Consistent marginals for the spin-1 XYZ chain

Each site n ∈ ℤ has a spin Sₙ of length 1 (ħ = 1), and

H = Σₙ [−SˣₙSˣₙ₊₁ − 0.75 SʸₙSʸₙ₊₁ − 0.2 SᶻₙSᶻₙ₊₁].

Bound the ground-state energy per site, e, by requiring a cluster's density matrix to look translation invariant.

Gaps and percentages come from the printed, rounded numbers, unless stated otherwise.

On S₁S₂S₃, sharing each term equally among its copies gives

K = −(1/2) (Sˣ₁Sˣ₂ + Sˣ₂Sˣ₃) − (3/8) (Sʸ₁Sʸ₂ + Sʸ₂Sʸ₃) − (1/10) (Sᶻ₁Sᶻ₂ + Sᶻ₂Sᶻ₃),

whose translates add up to H. The sectors of K begin at −1.040 for even parity of the number of steps down from all spins up and −1.06199 for odd. The lowest is a root of 1600λ⁴ − 2516λ² − 120λ + 675. So e ≥ −1.06199 (bounds are verified and rounded outwards). Averaged over translations, the true state has the same reduced density matrix (marginal) on S₁S₂ and S₂S₃, and minimizing ⟨K⟩ under that condition raises the bound to −1.05760. To see what matters, each row below requires one more operator to have the same mean on all its copies in the cluster. Each was picked for its gain and simplicity, from up to 13 tried at that step.

operator | copies' means in the previous optimal density matrix | e ≥ | part of the full gain so far
(Sˣₙ)² | 0.933, 0.911, 0.933 | −1.05821 | 86%
(Sᶻₙ)² | 0.451, 0.472, 0.451 | −1.05760 | 100%

The multipliers of these conditions add terms that cancel between translates. Rounded, they give the certificate

K′ = −0.5 Sˣ₁Sˣ₂ − 0.5 Sˣ₂Sˣ₃ − 0.375 Sʸ₁Sʸ₂ − 0.375 Sʸ₂Sʸ₃ − 0.1 Sᶻ₁Sᶻ₂ − 0.1 Sᶻ₂Sᶻ₃ + 0.12 (Sˣ₁)² − 0.24 (Sˣ₂)² + 0.12 (Sˣ₃)² − 0.02 (Sᶻ₁)² + 0.04 (Sᶻ₂)² − 0.02 (Sᶻ₃)².

The sectors of K′ begin at −1.037 for even parity and −1.05769 for odd. So e ≥ −1.05769. The last row's −1.05760 uses the multipliers before rounding, in a separate certificate.

On S₁…S₄, equal shares give −1.04686, and equal marginals on S₁S₂S₃ and S₂S₃S₄ give −1.03888.

operator | copies' means in the previous optimal density matrix | e ≥ | part of the full gain so far | lost if only this row is dropped (from unrounded values)
(Sˣₙ)²(Sˣₙ₊₁)² | 0.929, 0.900, 0.929 | −1.03982 | 88% | 3%
SᶻₙSᶻₙ₊₁(Sᶻₙ₊₂)² | −0.059, −0.040 | −1.03936 | 94% | 2%
SˣₙSˣₙ₊₁ | 0.915, 0.910, 0.914 | −1.03917 | 96% | 5%
(Sᶻₙ)² | 0.468, 0.481, 0.481, 0.470 | −1.03893 | 99% | 3%

Rounded, the multipliers of these conditions give

K″ = −0.16 Sˣ₁Sˣ₂ − 0.54 Sˣ₂Sˣ₃ − 0.3 Sˣ₃Sˣ₄ − 0.24 Sʸ₁Sʸ₂ − 0.27 Sʸ₂Sʸ₃ − 0.24 Sʸ₃Sʸ₄ − 0.06 Sᶻ₁Sᶻ₂ − 0.08 Sᶻ₂Sᶻ₃ − 0.06 Sᶻ₃Sᶻ₄ + 0.02 (Sˣ₁)²(Sˣ₂)² − 0.16 (Sˣ₂)²(Sˣ₃)² + 0.14 (Sˣ₃)²(Sˣ₄)² − 0.04 Sᶻ₁Sᶻ₂(Sᶻ₃)² + 0.04 Sᶻ₂Sᶻ₃(Sᶻ₄)² − 0.02 (Sᶻ₁)² + 0.02 (Sᶻ₃)².

The sectors of K″ begin at −1.03902 for even parity and −1.034 for odd. So e ≥ −1.03902. The last row's −1.03893 uses the multipliers before rounding, and the full −1.03888 uses all the conditions, in separate certificates.

Matrix-product states of bond dimension χ give e ≤ −1.0300 (χ = 2), −1.0305 (χ = 4) and −1.0306 (χ = 8 to 32). The best product state found has −1.0000, so the correlation energy is about 0.0306. The table's three lower bounds impose no condition, equal means for the terms of H, and equal marginals. The gap from the third to −1.0306 is given relative to the correlation energy.

cluster | states | no condition | terms of H | marginals | gap | time
S₁S₂ | 9 | −1.160 | −1.160 | −1.160 | 423% | 0.02 s
S₁S₂S₃ | 27 | −1.06199 | −1.06199 | −1.05760 | 88% | 0.05 s
S₁…S₄ | 81 | −1.04686 | −1.0391 | −1.03888 | 27% | 0.07 s
S₁…S₅ | 243 | −1.041 | −1.0340 | −1.0333 | 8.8% | 2 s

Hence −1.0333 ≤ e ≤ −1.0306. The lower bound comes from the marginals on S₁…S₅, by a separate certificate that is not printed. On S₁…S₅, operators outside H close 21% of the gap left at −1.0340.

uncertified mean | optimum on 3 spins | on 5 | trial state
SˣₙSˣₙ₊₁ | 0.872 | 0.937 | 0.954
SʸₙSʸₙ₊₁ | 0.294 | 0.158 | 0.128
SᶻₙSᶻₙ₊₁ | −0.172 | −0.111 | −0.101
(Sˣₙ)² | 0.923 | 0.963 | 0.973
(Sᶻₙ)² | 0.462 | 0.482 | 0.485

The optimum has entropy under 0.01 bits on S₁S₂S₃ but 1.30 on S₁S₂, a drop that no translation-invariant state can have. On S₁…S₅ the drop is 1.2 bits.

With coefficient g on O = SᶻₙSᶻₙ₊₁, equal marginals within S₁…S₄ and freshly optimized trial states with χ ≤ 16 give:

g | e ≥ | e ≤ | product state | gap | ⟨O⟩ at the optimum | in the trial state
−0.1 | −1.053 | −1.041 | −1.000 | 29% | −0.148 | −0.115
−0.2 | −1.03888 | −1.0306 | −1.0000 | 27% | −0.128 | −0.101
−0.3 | −1.0270 | −1.0212 | −1.0000 | 27% | −0.109 | −0.086
−0.4 | −1.0171 | −1.0134 | −1.0000 | 28% | −0.089 | −0.070
−0.6 | −1.00358 | −1.00279 | −1.00000 | 28% | −0.045 | −0.035